Which orbitals need the T2′ condition

Example 1: Ar₂²⁺ at 3.35 Å (singlet), in cc-pVDZ

Ar₂²⁺, with its nuclei 3.35 Å apart along z. We keep 14 electrons in 26 localized RHF/cc-pVDZ orbitals, and freeze 20 core electrons. Filled in Hartree–Fock: 1 = s(Ar1), 2 = px(Ar1), 3 = py(Ar1), 4 = σ(Ar1–Ar2), 5 = s(Ar2), 6 = px(Ar2), 7 = py(Ar2). Empty: 8 = σ*(Ar1–Ar2). Outer (empty, and beyond the valence shells): 9–17 = s, px, py, pz, dxy, dyz, dz², dxz, dx²−y² on Ar1; 18–26 = s, px, py, pz, dxy, dyz, dz², dxz, dx²−y² on Ar2.

H is the Hamiltonian in these orbitals, defined by its integrals rounded to doubles, and E₀ is its lowest singlet energy, in this finite basis and not the continuum. Energies are in millihartree, measured from the Hartree–Fock energy, rounded to −1052.15213 hartree. Hartree–Fock means the solution that our iterations reach, which need not be the lowest. Bounds are proved, rounding errors included, and other numbers are only computed. The bounds are rounded outwards, and the windows between them come from the printed numbers, as do percentages. A solve can stop short of its optimum, usually by under 0.1 millihartree, so two solves of the same program can differ slightly.

A lower bound L comes from a semidefinite program that writes H − L as a sum of squares, plus terms that vanish at this electron number and spin. The P, Q and G conditions supply the squares O†O in which O is a sum of terms a_p a_q (P), of terms a†_p a†_q (Q), or of terms a†_p a_q and a constant (G). The T2′ condition supplies (C + u)†(C + u) + (C + v)(C + v)†, whose three-body parts cancel. Here C is a sum of cubic terms a†_p a_q a_r, and u and v are sums of single annihilators. We use the doublet part of T2′, in which C has spin ½ and is a sum of terms E_pq a_r, where E_pq = a†_p↑ a_q↑ + a†_p↓ a_q↓. The dual program minimizes the energy over one- and two-electron density matrices that give the vanishing terms a zero mean and no allowed square a negative one. No real state need have these relaxed density matrices. A square's mean is a quadratic form in its coefficients, so each condition says that this form's matrix has no negative eigenvalue. To write it, we normal-order the terms with respect to Hartree–Fock, and count distinct products of spin-orbital operators as orthonormal.

An upper bound comes from a trial state, for which we try two or more choices of orbitals and starting point, suggested by a rough solve with T2′, and keep the most promising. Apart from the bound, we compute the state's second-order perturbation correction, from a random sample of its terms if there are too many to sum.

A selected-CI trial state of about 1 million determinants in localized orbitals gives E₀ ≤ −477.3, and second-order perturbation theory would lower its energy by 0.43. P, Q and G give E₀ ≥ −605.6, so the window between the bounds is 128.3 wide.

The whole T2′ matrix has rows for 26³ = 17576 index triples pqr. It gives E₀ ≥ −491.0, a window of 13.7. To see which orbitals it needs, we now allow only the triples with all three indices in a set A, and let u and v range over all orbitals. Each round tries adding each group of orbitals to A, and keeps the change that gains most. We stop once we have 94% of the whole matrix's gain or 70% of its triples, or when only one group is left. A group's change in occupation is the sum of |occupation − Hartree–Fock occupation| over its orbitals.
group | orbitals | change in occupation in the trial state | in the relaxed density matrices of P, Q and G
filled(Ar1) | 1–3 | 1.053 | 0.866
σ(Ar1–Ar2) | 4, 8 | 2.001 | 1.938
filled(Ar2) | 5–7 | 1.053 | 0.866
outer s(Ar1) | 9 | 0.004 | 0.006
outer p(Ar1) | 10–12 | 0.020 | 0.027
outer d(Ar1) | 13–17 | 0.063 | 0.098
outer s(Ar2) | 18 | 0.004 | 0.006
outer p(Ar2) | 19–21 | 0.020 | 0.027
outer d(Ar2) | 22–26 | 0.063 | 0.098

Before trying a change, we find the lowest and the fifth-lowest eigenvalue of the enlarged T2′ matrix at the present relaxed density matrices, in thousandths. A negative eigenvalue is a violation, and any above −0.05 is shown as 0.

We start with filled(Ar1) and σ(Ar1–Ar2), where the trial state changes the occupations most. That allows 5³ = 125 triples and gives E₀ ≥ −603.2, a window of 125.9.

Round 1, with A = {1–4, 8}.
change | new triples | lowest eigenvalue | fifth
filled(Ar2) | 387 | −15.7 | −9.4
outer s(Ar1) | 91 | −0.7 | 0
outer p(Ar1) | 387 | −1.7 | 0
outer d(Ar1) | 875 | −23.4 | −8.9
outer s(Ar2) | 91 | −0.7 | −0.1
outer p(Ar2) | 387 | −2.2 | 0
outer d(Ar2) | 875 | −4.8 | −3.0
Gains (here and below, from the unrounded bounds), largest first: outer d(Ar1) 31.5, filled(Ar2) 5.5, outer d(Ar2) 0.67, outer s(Ar1) 0.26, outer p(Ar1) 0.23, outer p(Ar2) 0.11, outer s(Ar2) 0.04.
We add outer d(Ar1), which allows 10³ = 1000 triples and gives E₀ ≥ −571.7, a window of 94.4.

Round 2, with A = {1–4, 8, 13–17}.
change | new triples | lowest eigenvalue | fifth
filled(Ar2) | 1197 | −15.4 | −10.3
outer s(Ar1) | 331 | −1.1 | −0.1
outer p(Ar1) | 1197 | −7.7 | −2.1
outer s(Ar2) | 331 | −0.7 | −0.2
outer p(Ar2) | 1197 | −1.5 | −0.8
outer d(Ar2) | 2375 | −4.1 | −3.4
Gains, largest first: outer p(Ar1) 12.7, filled(Ar2) 5.1, outer s(Ar1) 1.1, outer d(Ar2) 0.87, outer p(Ar2) 0.45, outer s(Ar2) 0.17.
We add outer p(Ar1), which allows 13³ = 2197 triples and gives E₀ ≥ −559.0, a window of 81.7.

Round 3, with A = {1–4, 8, 10–17}.
change | new triples | lowest eigenvalue | fifth
filled(Ar2) | 1899 | −15.6 | −8.4
outer s(Ar1) | 547 | −3.5 | −1.4
outer s(Ar2) | 547 | −0.7 | −0.4
outer p(Ar2) | 1899 | −1.1 | −0.5
outer d(Ar2) | 3635 | −4.5 | −3.2
Gains, largest first: outer s(Ar1) 8.5, filled(Ar2) 5.5, outer d(Ar2) 1.1, outer p(Ar2) 0.60, outer s(Ar2) 0.25.
We add outer s(Ar1), which allows 14³ = 2744 triples and gives E₀ ≥ −550.5, a window of 73.2.

Round 4, with A = {1–4, 8–17}.
change | new triples | lowest eigenvalue | fifth
filled(Ar2) | 2169 | −16.0 | −8.6
outer s(Ar2) | 631 | −0.6 | −0.3
outer p(Ar2) | 2169 | −1.8 | −0.5
outer d(Ar2) | 4115 | −4.9 | −3.1
Gains, largest first: filled(Ar2) 5.6, outer d(Ar2) 1.2, outer p(Ar2) 0.89, outer s(Ar2) 0.35.
We add filled(Ar2), which allows 17³ = 4913 triples and gives E₀ ≥ −544.9, a window of 67.6.

Round 5, with A = {1–17}.
change | new triples | lowest eigenvalue | fifth
outer s(Ar2) | 919 | −1.5 | −0.6
outer p(Ar2) | 3087 | −3.7 | −1.0
outer d(Ar2) | 5735 | −22.7 | −11.4
Gains, largest first: outer d(Ar2) 32.8, outer p(Ar2) 1.9, outer s(Ar2) 1.0.
We add outer d(Ar2), which allows 22³ = 10648 triples and gives E₀ ≥ −512.2, a window of 34.9.

Round 6, with A = {1–17, 22–26}.
change | new triples | lowest eigenvalue | fifth
outer s(Ar2) | 1519 | −1.9 | −0.8
outer p(Ar2) | 4977 | −7.6 | −2.3
Gains, largest first: outer p(Ar2) 14.3, outer s(Ar2) 1.6.
We add outer p(Ar2), which allows 25³ = 15625 triples and gives E₀ ≥ −497.8, a window of 20.5.

So 89% of the triples gain 107.8 of the possible 114.6, or 94%.

Example 2: the sulfonium ion with the three bonds at S each 16° out of plane, in cc-pVDZ

The definitions and methods carry over from above, with every symbol now referring to this example.

The sulfonium ion (H₃S⁺, SMILES [SH3+]), with the three bonds at S each 16° out of plane. Its nuclei are fixed at these points, in Å:
S 0 0.059 0
H2 −0.651 −0.315 −1.128
H3 1.303 −0.315 0
H4 −0.651 −0.315 1.128
We keep 8 electrons in 28 localized RHF/cc-pVDZ orbitals, and freeze 10 core electrons. Filled in Hartree–Fock: 1 = sp(S), 2 = σ(S–H2), 3 = σ(S–H3), 4 = σ(S–H4). Empty: 5 = σ*(S–H2), 6 = σ*(S–H3), 7 = σ*(S–H4). Outer (empty, and beyond the valence shells): 8–16 = s, px, py, pz, dxy, dyz, dz², dxz, dx²−y² on S; 17–20 = s, px, py, pz on H2; 21–24 = s, px, py, pz on H3; 25–28 = s, px, py, pz on H4.

Energies are in millihartree, measured from the Hartree–Fock energy, rounded to −398.95128 hartree.

A selected-CI trial state of about 1.1 million determinants in natural orbitals gives E₀ ≤ −174.7, and second-order perturbation theory would lower its energy by 0.29. P, Q and G give E₀ ≥ −213.5, so the window between the bounds is 38.8 wide.

The whole T2′ matrix has rows for 28³ = 21952 index triples pqr. It gives E₀ ≥ −176.0, a window of 1.3. To see which orbitals it needs, we now allow only the triples with at least two indices in a set A, and let u and v range over all orbitals. Where two tries are the same up to symmetry, we may solve just one.
group | orbitals | change in occupation in the trial state | in the relaxed density matrices of P, Q and G
sp(S) | 1 | 0.048 | 0.079
σ(S–H2) | 2, 5 | 0.070 | 0.089
σ(S–H3) | 3, 6 | 0.070 | 0.089
σ(S–H4) | 4, 7 | 0.070 | 0.089
outer s(S) | 8 | 0.003 | 0.004
outer p(S) | 9–11 | 0.014 | 0.018
outer d(S) | 12–16 | 0.052 | 0.070
outer s(H2) | 17 | 0.002 | 0.002
outer p(H2) | 18–20 | 0.006 | 0.007
outer s(H3) | 21 | 0.002 | 0.002
outer p(H3) | 22–24 | 0.006 | 0.007
outer s(H4) | 25 | 0.002 | 0.002
outer p(H4) | 26–28 | 0.006 | 0.007

We also find the excess pair energy: how much lower the relaxed density matrices put the mean of H's double excitations ij → ab, from occupied to empty orbitals, than the trial state does. It counts the excitations whose four indices would contain an allowed triple for the first time. We leave it out where it is negligible for every change, and altogether if the relaxed one-electron density matrix, with either none or all of the triples, is far from the trial state's.

Round 1, with A empty.
change | new triples | lowest eigenvalue | fifth | excess pair energy
sp(S) | 82 | 0 | 0 | 6.1
σ(S–H2) | 320 | −1.5 | 0 | 8.1
σ(S–H3) | 320 | −1.5 | 0 | 8.1
σ(S–H4) | 320 | −1.5 | 0 | 8.1
outer s(S) | 82 | 0 | 0 | 0.2
outer p(S) | 702 | 0 | 0 | 0.7
outer d(S) | 1850 | −2.7 | −1.1 | 11.8
outer s(H2) | 82 | 0 | 0 | 0.1
outer p(H2) | 702 | 0 | 0 | 0.6
outer s(H3) | 82 | 0 | 0 | 0.1
outer p(H3) | 702 | 0 | 0 | 0.6
outer s(H4) | 82 | 0 | 0 | 0.1
outer p(H4) | 702 | 0 | 0 | 0.6
Gains (here and below, from the unrounded bounds), largest first: outer d(S) 0.36, σ(S–H2) 0.02, σ(S–H4) 0.02, σ(S–H3) 0.01, sp(S) 0.00, outer s(S) 0.00, outer p(S) 0.00, outer s(H2) 0.00, outer p(H2) 0.00, outer s(H3) 0.00, outer p(H3) 0.00, outer s(H4) 0.00, outer p(H4) 0.00.
We add outer d(S), which allows 5³ + 3·5²·23 = 1850 triples and gives E₀ ≥ −213.1, a window of 38.4.

Round 2, with A = {12–16}.
change | new triples | lowest eigenvalue | fifth | excess pair energy
sp(S) | 742 | −2.4 | −1.0 | 6.4
σ(S–H2) | 1580 | −6.1 | −3.9 | 11.1
σ(S–H3) | 1580 | −6.1 | −3.9 | 11.1
σ(S–H4) | 1580 | −6.1 | −3.9 | 11.1
outer s(S) | 742 | −0.2 | −0.1 | 0.6
outer p(S) | 2502 | −0.4 | −0.2 | 1.9
outer s(H2) | 742 | −0.1 | 0 | 0.2
outer p(H2) | 2502 | −0.5 | −0.2 | 1.3
outer s(H3) | 742 | −0.1 | 0 | 0.2
outer p(H3) | 2502 | −0.5 | −0.2 | 1.3
outer s(H4) | 742 | −0.1 | 0 | 0.2
outer p(H4) | 2502 | −0.5 | −0.2 | 1.3
Gains, largest first: σ(S–H2) 3.8, σ(S–H3) 3.8, σ(S–H4) 3.8, sp(S) 1.0, outer p(H2) 0.23, outer p(H3) 0.23, outer p(H4) 0.23, outer p(S) 0.18, outer s(S) 0.05, outer s(H2) 0.03, outer s(H3) 0.03, outer s(H4) 0.03.
We add σ(S–H2), which allows 7³ + 3·7²·21 = 3430 triples and gives E₀ ≥ −209.2, a window of 34.5.

Round 3, with A = {2, 5, 12–16}.
change | new triples | lowest eigenvalue | fifth | excess pair energy
sp(S) | 922 | −5.0 | −2.5 | 6.1
σ(S–H3) | 1916 | −9.1 | −5.7 | 10.1
σ(S–H4) | 1916 | −9.1 | −5.7 | 10.1
outer s(S) | 922 | −0.5 | −0.2 | 0.6
outer p(S) | 2970 | −1.6 | −0.7 | 1.9
outer s(H2) | 922 | −0.5 | −0.2 | 0.1
outer p(H2) | 2970 | −1.3 | −0.4 | 0.4
outer s(H3) | 922 | −0.2 | −0.1 | 0.1
outer p(H3) | 2970 | −0.7 | −0.4 | 1.3
outer s(H4) | 922 | −0.2 | −0.1 | 0.1
outer p(H4) | 2970 | −0.7 | −0.4 | 1.3
Gains, largest first: σ(S–H3) 9.5, σ(S–H4) 9.5, sp(S) 5.3, outer p(S) 2.2, outer p(H2) 1.6, outer p(H3) 1.0, outer p(H4) 1.0, outer s(H2) 0.55, outer s(S) 0.54, outer s(H3) 0.26, outer s(H4) 0.26.
We add σ(S–H3), which allows 9³ + 3·9²·19 = 5346 triples and gives E₀ ≥ −199.8, a window of 25.1.

Round 4, with A = {2, 3, 5, 6, 12–16}.
change | new triples | lowest eigenvalue | fifth | excess pair energy
sp(S) | 1054 | −4.3 | −1.8 | 3.2
σ(S–H4) | 2156 | −7.8 | −4.7 | 6.6
outer s(S) | 1054 | −0.6 | −0.2 | 0.6
outer p(S) | 3294 | −2.0 | −0.8 | 1.8
outer s(H2) | 1054 | −0.5 | −0.2 | 0.1
outer p(H2) | 3294 | −1.2 | −0.4 | 0.5
outer s(H3) | 1054 | −0.5 | −0.2 | 0.1
outer p(H3) | 3294 | −1.2 | −0.4 | 0.5
outer s(H4) | 1054 | −0.2 | −0.1 | 0.1
outer p(H4) | 3294 | −0.9 | −0.4 | 1.2
Gains, largest first: σ(S–H4) 11.7, sp(S) 8.2, outer p(S) 3.8, outer p(H2) 2.0, outer p(H3) 2.0, outer p(H4) 1.8, outer s(S) 1.0, outer s(H2) 0.68, outer s(H3) 0.68, outer s(H4) 0.45.
We add σ(S–H4), which allows 11³ + 3·11²·17 = 7502 triples and gives E₀ ≥ −188.1, a window of 13.4.

Round 5, with A = {2–7, 12–16}.
change | new triples | lowest eigenvalue | fifth | excess pair energy
sp(S) | 1138 | −2.1 | −1.3 | 2.2
outer s(S) | 1138 | −0.7 | −0.3 | 0.4
outer p(S) | 3474 | −1.5 | −0.8 | 1.2
outer s(H2) | 1138 | −0.4 | −0.1 | 0.1
outer p(H2) | 3474 | −1.1 | −0.2 | 0.3
outer s(H3) | 1138 | −0.4 | −0.1 | 0.1
outer p(H3) | 3474 | −1.1 | −0.2 | 0.3
outer s(H4) | 1138 | −0.4 | −0.1 | 0.1
outer p(H4) | 3474 | −1.1 | −0.2 | 0.3
Gains, largest first: sp(S) 8.2, outer p(S) 4.2, outer p(H2) 1.8, outer p(H3) 1.8, outer p(H4) 1.8, outer s(S) 1.4, outer s(H2) 0.68, outer s(H3) 0.68, outer s(H4) 0.68.
We add sp(S), which allows 12³ + 3·12²·16 = 8640 triples and gives E₀ ≥ −179.8, a window of 5.1.

Round 6, with A = {1–7, 12–16}.
change | new triples | lowest eigenvalue | fifth
outer s(S) | 1162 | −0.6 | −0.1
outer p(S) | 3510 | −0.8 | −0.2
outer s(H2) | 1162 | −0.3 | 0
outer p(H2) | 3510 | −0.8 | −0.1
outer s(H3) | 1162 | −0.3 | 0
outer p(H3) | 3510 | −0.8 | −0.1
outer s(H4) | 1162 | −0.3 | 0
outer p(H4) | 3510 | −0.8 | −0.1
Gains, largest first: outer p(S) 1.5, outer p(H2) 0.93, outer p(H3) 0.93, outer p(H4) 0.93, outer s(S) 0.86, outer s(H2) 0.39, outer s(H3) 0.39, outer s(H4) 0.39.
We add outer p(S), which allows 15³ + 3·15²·13 = 12150 triples and gives E₀ ≥ −178.3, a window of 3.6.

Round 7, with A = {1–7, 9–16}.
change | new triples | lowest eigenvalue | fifth
outer s(S) | 1162 | −0.1 | 0
outer s(H2) | 1162 | −0.2 | 0
outer p(H2) | 3402 | −0.7 | −0.1
outer s(H3) | 1162 | −0.2 | 0
outer p(H3) | 3402 | −0.7 | −0.1
outer s(H4) | 1162 | −0.2 | 0
outer p(H4) | 3402 | −0.7 | −0.1
Gains, largest first: outer p(H2) 0.85, outer p(H4) 0.85, outer p(H3) 0.84, outer s(H2) 0.24, outer s(H4) 0.24, outer s(S) 0.22, outer s(H3) 0.12.
We add outer p(H2), which allows 18³ + 3·18²·10 = 15552 triples and gives E₀ ≥ −177.5, a window of 2.8.

So 71% of the triples gain 36.0 of the possible 37.5, or 96%.

Example 3: methylhydrazine, in 6-31G

The definitions and methods carry over from above, with every symbol now referring to this example.

Methylhydrazine (CH₆N₂, SMILES CNN, with its heavy atoms numbered from the left). Its nuclei are fixed at these points, in Å:
C −0.011 0.244 −1.171
N2 0.14 −0.566 0.025
N3 −0.035 0.141 1.24
H4 0.783 0.992 −1.189
H5 −0.981 0.764 −1.228
H6 0.096 −0.399 −2.042
H7 −0.537 −1.325 0.023
H8 −0.832 0.785 1.199
H9 0.803 0.695 1.404
We keep 20 electrons in 36 localized RHF/6-31G orbitals, and freeze 6 core electrons. Filled in Hartree–Fock: 1 = σ(C–N2), 2 = σ(C–H4), 3 = σ(C–H5), 4 = σ(C–H6), 5 = sp(N2), 6 = σ(N2–N3), 7 = σ(N2–H7), 8 = sp(N3), 9 = σ(N3–H8), 10 = σ(N3–H9). Empty: 11 = σ*(C–N2), 12 = σ*(C–H4), 13 = σ*(C–H5), 14 = σ*(C–H6), 15 = σ*(N2–N3), 16 = σ*(N2–H7), 17 = σ*(N3–H8), 18 = σ*(N3–H9). Outer (empty, and beyond the valence shells): 19–22 = s, px, py, pz on C; 23–26 = s, px, py, pz on N2; 27–30 = s, px, py, pz on N3; 31 = s on H4; 32 = s on H5; 33 = s on H6; 34 = s on H7; 35 = s on H8; 36 = s on H9.

Energies are in millihartree, measured from the Hartree–Fock energy, rounded to −150.12951 hartree.

A selected-CI trial state of about 1 million determinants in localized orbitals gives E₀ ≤ −344.2, and second-order perturbation theory would lower its energy by 7.6. P, Q and G give E₀ ≥ −464.1, so the window between the bounds is 119.9 wide.

The whole T2′ matrix has rows for 36³ = 46656 index triples pqr. It gives E₀ ≥ −355.6, a window of 11.4. To see which orbitals it needs, we now allow only the triples with at least two indices in a set A, and let u and v range over all orbitals. Each round tries adding each group of orbitals to A, and also loosening the rule so that a triple needs one index fewer in A, and keeps the change that gains most per new triple.
group | orbitals | change in occupation in the trial state | in the relaxed density matrices of P, Q and G
σ(C–N2) | 1, 11 | 0.061 | 0.090
C–H bonds | 2–4, 12–14 | 0.149 | 0.224
sp(N2) | 5 | 0.024 | 0.067
σ(N2–N3) | 6, 15 | 0.073 | 0.101
N–H bonds | 7, 9, 10, 16–18 | 0.154 | 0.228
sp(N3) | 8 | 0.023 | 0.058
outer(C) | 19–22 | 0.013 | 0.026
outer(N) | 23–30 | 0.049 | 0.077
outer(H) | 31–36 | 0.014 | 0.027

We also find the excess pair energy: how much lower the relaxed density matrices put the mean of H's double excitations ij → ab, from occupied to empty orbitals, than the trial state does. It counts the excitations whose four indices would contain an allowed triple for the first time. We leave it out where it is negligible for every change, and altogether if the relaxed one-electron density matrix, with either none or all of the triples, is far from the trial state's.

We start with N–H bonds, where the trial state changes the occupations most. That allows 6³ + 3·6²·30 = 3456 triples and gives E₀ ≥ −457.9, a window of 113.7.

Round 1, with A = {7, 9, 10, 16–18}.
change | new triples | lowest eigenvalue | fifth | excess pair energy
σ(C–N2) | 2432 | −9.5 | −6.6 | 23.7
C–H bonds | 8640 | −20.0 | −15.6 | 39.6
sp(N2) | 1150 | −6.2 | −3.9 | 12.8
σ(N2–N3) | 2432 | −9.9 | −7.6 | 24.4
sp(N3) | 1150 | −4.9 | −3.0 | 8.2
outer(C) | 5344 | −1.8 | −1.4 | 5.5
outer(N) | 12224 | −7.0 | −5.0 | 18.6
outer(H) | 8640 | −2.5 | −1.8 | 3.8
looser rule | 16200 | −14.6 | −12.4 | 22.7
Gains (here and below, from the unrounded bounds), largest first: looser rule 31.7, C–H bonds 20.4, σ(N2–N3) 14.1, outer(N) 13.9, σ(C–N2) 6.9, sp(N3) 6.7, sp(N2) 4.2, outer(H) 3.5, outer(C) 1.5.
We add sp(N3), which allows 7³ + 3·7²·29 = 4606 triples and gives E₀ ≥ −451.2, a window of 107.0.

Round 2, with A = {7–10, 16–18}.
change | new triples | lowest eigenvalue | fifth | excess pair energy
σ(C–N2) | 2684 | −10.6 | −7.2 | 24.1
C–H bonds | 9252 | −20.5 | −16.3 | 39.8
sp(N2) | 1282 | −6.8 | −3.8 | 12.8
σ(N2–N3) | 2684 | −10.6 | −7.9 | 23.5
outer(C) | 5800 | −2.0 | −1.6 | 5.6
outer(N) | 12944 | −6.7 | −5.0 | 16.0
outer(H) | 9252 | −2.4 | −1.6 | 3.6
looser rule | 17661 | −14.6 | −12.5 | 22.9
Gains, largest first: looser rule 32.8, C–H bonds 22.7, σ(N2–N3) 18.4, outer(N) 14.4, σ(C–N2) 8.7, sp(N2) 5.4, outer(H) 3.8, outer(C) 2.1.
We add σ(N2–N3), which allows 9³ + 3·9²·27 = 7290 triples and gives E₀ ≥ −432.8, a window of 88.6.

Round 3, with A = {6–10, 15–18}.
change | new triples | lowest eigenvalue | fifth | excess pair energy
σ(C–N2) | 3116 | −8.9 | −5.8 | 18.6
C–H bonds | 10260 | −21.3 | −17.5 | 39.2
sp(N2) | 1510 | −6.7 | −3.3 | 9.3
outer(C) | 6568 | −2.9 | −2.0 | 5.5
outer(N) | 14096 | −6.5 | −4.4 | 10.1
outer(H) | 10260 | −2.3 | −1.8 | 3.2
looser rule | 19683 | −15.2 | −10.1 | 14.0
Gains, largest first: looser rule 30.9, C–H bonds 27.6, outer(N) 15.7, σ(C–N2) 13.5, sp(N2) 10.0, outer(H) 4.7, outer(C) 3.5.
We add sp(N2), which allows 10³ + 3·10²·26 = 8800 triples and gives E₀ ≥ −422.9, a window of 78.7.

Round 4, with A = {5–10, 15–18}.
change | new triples | lowest eigenvalue | fifth | excess pair energy
σ(C–N2) | 3296 | −9.7 | −5.8 | 17.0
C–H bonds | 10656 | −21.6 | −17.8 | 38.4
outer(C) | 6880 | −2.4 | −1.9 | 5.2
outer(N) | 14528 | −5.4 | −3.4 | 6.9
outer(H) | 10656 | −2.0 | −1.7 | 2.8
looser rule | 20280 | −11.8 | −9.0 | 12.2
Gains, largest first: C–H bonds 30.3, looser rule 28.2, σ(C–N2) 16.7, outer(N) 13.1, outer(H) 4.5, outer(C) 3.8.
We add σ(C–N2), which allows 12³ + 3·12²·24 = 12096 triples and gives E₀ ≥ −406.2, a window of 62.0.

Round 5, with A = {1, 5–11, 15–18}.
change | new triples | lowest eigenvalue | fifth | excess pair energy
C–H bonds | 11232 | −21.1 | −17.6 | 32.3
outer(C) | 7360 | −2.7 | −2.2 | 5.5
outer(N) | 15104 | −3.7 | −2.8 | 3.9
outer(H) | 11232 | −2.2 | −1.6 | 2.5
looser rule | 20736 | −11.9 | −8.3 | 13.7
Gains, largest first: C–H bonds 37.7, looser rule 26.8, outer(N) 11.1, outer(C) 5.7, outer(H) 5.1.
We add C–H bonds, which allows 18³ + 3·18²·18 = 23328 triples and gives E₀ ≥ −368.5, a window of 24.3.

Round 6, with A = {1–18}.
change | new triples | lowest eigenvalue | fifth
outer(C) | 7648 | −1.1 | −0.7
outer(N) | 14528 | −2.1 | −1.3
outer(H) | 11232 | −1.2 | −0.9
looser rule | 17496 | −2.0 | −1.8
Gains, largest first: looser rule 12.5, outer(N) 7.5, outer(H) 4.8, outer(C) 3.4.
We loosen the rule to at least one index in A, which allows 36³ − 18³ = 40824 triples and gives E₀ ≥ −356.0, a window of 11.8.

So 88% of the triples gain 108.1 of the possible 108.5, or 100%.